Two-sided bounds on the π ionization energies of NH₂CHCHBH₂

C₂H₆BN is the planar all-trans zigzag NH₂–CH–CH–BH₂, numbered 1 to 4 in that order. Its chain bonds lie in the yz plane at ±30° to +y, with the even atoms towards +z, and all its angles are 120°. It has N1–C2 = 1.36, C2–C3 = 1.38, C3–B4 = 1.51, N–H = 1.01, C–H = 1.09 and B–H = 1.19 Å. Ĥ is the Coulomb Hamiltonian of 4 π electrons (26 more are frozen) in 4 orbitals: π₁² π₂² of Hartree–Fock (RHF) in cc-pVDZ, and the 2 virtual π combinations closest to the STO-3G space. Its rounded integrals define a finite-basis problem, not the continuum one. Energies are in eV, with totals counted from E(RHF) = −158.346 Eh. The Fock levels are π₁ −13.99 (65% on N1), π₂ −8.54 (52% on C3), π₃ 5.51 (49% on B4) and π₄ 10.69. Percentages are uncertified weights of orbitals on atoms and, below, of vectors in excitations i → a of the RHF determinant (only the largest are listed).

ψ is the lowest of 20 ¹A′ states (in Cs). Bound the vertical ionization energies I₁ ≤ I₂ ≤ …, counted within each symmetry, to ²A″ states of C₂H₆BN⁺ in the same orbitals, with trial spaces of up to n + 1 holes and n particles (1h, 2h1p, …) and sharp floors under higher levels. Bounds are rounded outwards. Widths are taken from the printed bounds; other table entries, intermediate steps and diagnostics use unrounded values.

As exceptions, the intervals for I + ε and comparisons between bounds come from the printed numbers. In the tables, the Ritz value θ₁ is an upper bound, and so is rounded up.

A converged Temple bound fixes ψ's energy at −0.5272. Counted from there, Ritz values θ_j are upper bounds on I_j. Let W be the Gram matrix of their residuals, with W₁₁ = σ₁². Let β_m be level m + 1, rounded down after an untimed diagonalization and proved by a Cholesky factorization, so that I_(m+1) ≥ β_m. If θ_m < β_m, the eigenvalues of the m×m matrix θ_j δ_jk − W_jk/√((β_m − θ_j)(β_m − θ_k)) are lower bounds on I₁ to I_m (Lehmann; Temple for m = 1).

²A″ has 20 states, beginning with 94% π₂ hole, 74% π₁ hole, 65% π₂² → π₃ and 43% π₂² → π₄, and β₁ = 12.47, β₂ = 16.49 and β₃ = 20.62. The bare π₂ hole has θ = 8.538 + 0.527, and 61% of its variance is from 2h1p terms; its largest part is 17% π₁ π₂ → π₃. At 2h1p, θ₁ = 8.549, θ₂ = 12.996, W₁₁ = 7.415, W₂₂ = 9.518 and |W₁₂| = 2.322. Temple gives I₁ ≥ 8.549 − 7.415/(12.47 − 8.549) ≈ 6.65. For m = 2 the diagonal is 8.549 − 7.415/7.941 = 7.62 and 12.996 − 9.518/3.494 = 10.27, and the coupling 2.322/√(7.941×3.494) = 0.441, so I₁ ≥ 7.54 and I₂ ≥ 10.34.
space | size | ms | θ₁ | σ₁ | I₁ ≥ (m = 1) | I₁ ≥ (m = 2) | I₁ ≥ (m = 3) | I₂ without β₁
1h | 2 | 0.6 | 9.07 | 3.49 | 5.49 | 3.50 | – | [8.31, 14.52]
2h1p | 10 | 0.7 | 8.55 | 2.72 | 6.65 | 7.54 | 7.84 | [11.74, 13.00]
3h2p | 18 | 0.7 | 8.269 | 0.373 | 8.235 | 8.251 | 8.257 | [12.4729, 12.4781]
At 3h2p, m = 3 is 2.8 times as tight as Temple.

The best bounds, including those from β, compare with Koopmans' theorem (ε is the Fock level, as rounded) as follows, for the distinct tabulated levels enclosed to within 2 eV:
state | largest part | I | width/I | Koopmans' −ε | I + ε
1 ²A″ | 94% π₂ hole | [8.257, 8.269] | 0.15% | 8.54 | [−0.283, −0.271]
2 ²A″ | 74% π₁ hole | [12.4729, 12.4781] | 0.042% | 13.99 | [−1.5171, −1.5119]